Enclosing the natural occupation numbers of BeB

BeB has a bond of 1.96 Å, with z pointing from Be to B. Ĥ is the Coulomb Hamiltonian of 5 electrons (4 more are frozen) in 8 orbitals: 3σ² 4σ² 1π¹ of Hartree–Fock (ROHF) in cc-pVTZ, and the 5 virtual combinations closest to the ANO-RCC-MB space. Its rounded integrals define a finite-basis problem, not the continuum one. Energies are in mEh, with totals counted from E(ROHF) = −39.094 Eh. The spin-averaged Fock levels are 3σ −557 (67% on B), 4σ −285 (51% on Be), 1π −103/31, 5σ 16 (60% on Be), 2π 150/185 and 6σ 429 (55% on Be). Percentages are uncertified weights of orbitals on atoms and, below, of vectors in excitations i → a of the ROHF determinant (only the largest are listed).

ψ is the lowest of 252 ²B₁ states (in C₂v), and n₁ ≥ … ≥ n₈ are the eigenvalues of its spin-summed one-electron density matrix. Given sharp floors L under its energy and β under the next level, bound them from the energies E and occupations of trial states φ: Ritz vectors in the Hartree–Fock determinant's Krylov spaces. Bounds are rounded outwards. Widths are taken from the printed bounds; other table entries, intermediate steps and diagnostics use unrounded values.

As an exception, sums of occupations come from their rounded bounds. The margin (±) from Weyl's inequality is rounded up.

The second ²B₁ level (80% 4σ → 5σ), rounded down, is β = −25. A verified Cholesky factorization of Ĥ − β plus a rank-one term proves that only ψ lies below it (this step needs the whole matrix, and is not timed below). A converged Temple bound gives L ≈ −94.5454. By Eckart, the angle between φ and ψ has sin²θ ≤ (E − L)/(β − L). Half of any orbital's occupation is a probability, sin²α, and no measurement separates two states by more than their angle, so α moves by at most θ. By min–max this holds for each n_k.

Krylov 4 lies 5.2457 above L, so θ ≤ arcsin √(5.2457/69.545) ≈ 0.2783. Its n₄ = 0.1611 has α = 0.2878, so ψ's lies between 2 sin²(0.2878 − θ) and 2 sin²(0.2878 + θ), in [0.0001, 0.5752]. Its n₂ = 1.7656 has α = 1.2214, so ψ's lies between 2 sin²(1.2214 − θ) and 2 sin²(1.2214 + θ), in [1.310, 1.990]. Weyl's inequality with the trace distance gives only n₄ = 0.1611 ± 0.550, which does not even prove it positive. The last column divides by the uncertified true n₄ = 0.260.
φ | dimension | ms to find φ | E − L | θ ≤ | true θ (uncertified) | n₂ of φ | of ψ | n₄ of φ | of ψ | width/n₄
ROHF | 1 | <0.1 | 94.5 | no bound | – | – | – | – | – | –
Krylov 2 | 2 | 0.8 | 28.3 | 0.692 | 0.31 | 1.9164 | [0.778, 2] | 0.0617 | [0, 1.165] | 4.5
Krylov 4 | 4 | 2 | 5.25 | 0.279 | 0.16 | 1.7656 | [1.310, 1.990] | 0.1611 | [0.0001, 0.5752] | 2.2
Krylov 6 | 6 | 2 | 1.24 | 0.134 | 0.088 | 1.7003 | [1.486, 1.864] | 0.2264 | [0.086, 0.422] | 1.3
Krylov 8 | 8 | 3 | 0.301 | 0.0659 | 0.055 | 1.6825 | [1.580, 1.773] | 0.2506 | [0.170, 0.344] | 0.67
Krylov 12 | 12 | 4 | 0.0442 | 0.0253 | 0.018 | 1.6760 | [1.637, 1.713] | 0.2570 | [0.224, 0.292] | 0.26
Krylov 16 | 16 | 5 | 0.00132 | 0.00437 | 0.0030 | 1.6747 | [1.668, 1.682] | 0.2590 | [0.253, 0.265] | 0.046

With Krylov 16's θ ≤ 0.00437:
occupation | φ's natural orbital | in φ | α | in ψ
n₁ | 99% 3σ | 1.9348 | 1.3892 | [1.9316, 1.9379]
n₂ | 99% 4σ | 1.6747 | 1.1557 | [1.668, 1.682]
n₃ | 100% 1π | 0.9765 | 0.7736 | [0.967, 0.986]
n₄ | 100% 5σ | 0.2590 | 0.3681 | [0.253, 0.265]
n₅ | 90% 1π | 0.0606 | 0.1750 | [0.0576, 0.0637]
n₆ | 100% 2π | 0.0507 | 0.1599 | [0.0479, 0.0535]
n₇ | 90% 2π | 0.0265 | 0.1154 | [0.0245, 0.0286]
n₈ | 100% 6σ | 0.0172 | 0.0928 | [0.0156, 0.0189]

The weak occupations, from n₄ on, add up to [0.398, 0.430], while 5 less the others gives [0.394, 0.434]. Between 0.02 and 1.98, a common rule for choosing active orbitals, lie n₁ to n₇, and provably no others. Lowering L by 0.1 would widen n₄ to [0.210, 0.313], by 1 to [0.121, 0.439] and by 10 to [0, 0.891].

Varying Be–B, with new orbitals, Krylov 16 gives:
Be–B | E − L | β − L | θ ≤ | n₂ of φ | of ψ | n₄ of φ | of ψ
1.70 Å | 0.00846 | 64 | 0.0115 | 1.6315 (4σ) | [1.613, 1.650] | 0.2989 (5σ) | [0.282, 0.316]
1.96 Å | 0.00132 | 70 | 0.00437 | 1.6747 (4σ) | [1.668, 1.682] | 0.2590 (5σ) | [0.253, 0.265]
2.30 Å | 0.000104 | 77 | 0.00117 | 1.7240 (4σ) | [1.7223, 1.7256] | 0.1932 (5σ) | [0.1918, 0.1946]
2.60 Å | 0.000481 | 81 | 0.00244 | 1.7645 (4σ) | [1.7613, 1.7677] | 0.1337 (5σ) | [0.1312, 0.1362]
3.10 Å | 4.50×10⁻⁵ | 92 | 0.000699 | 1.7961 (4σ) | [1.7953, 1.7970] | 0.0841 (5σ) | [0.0834, 0.0847]

So n₄ falls at each step from 1.70 Å to 3.10 Å.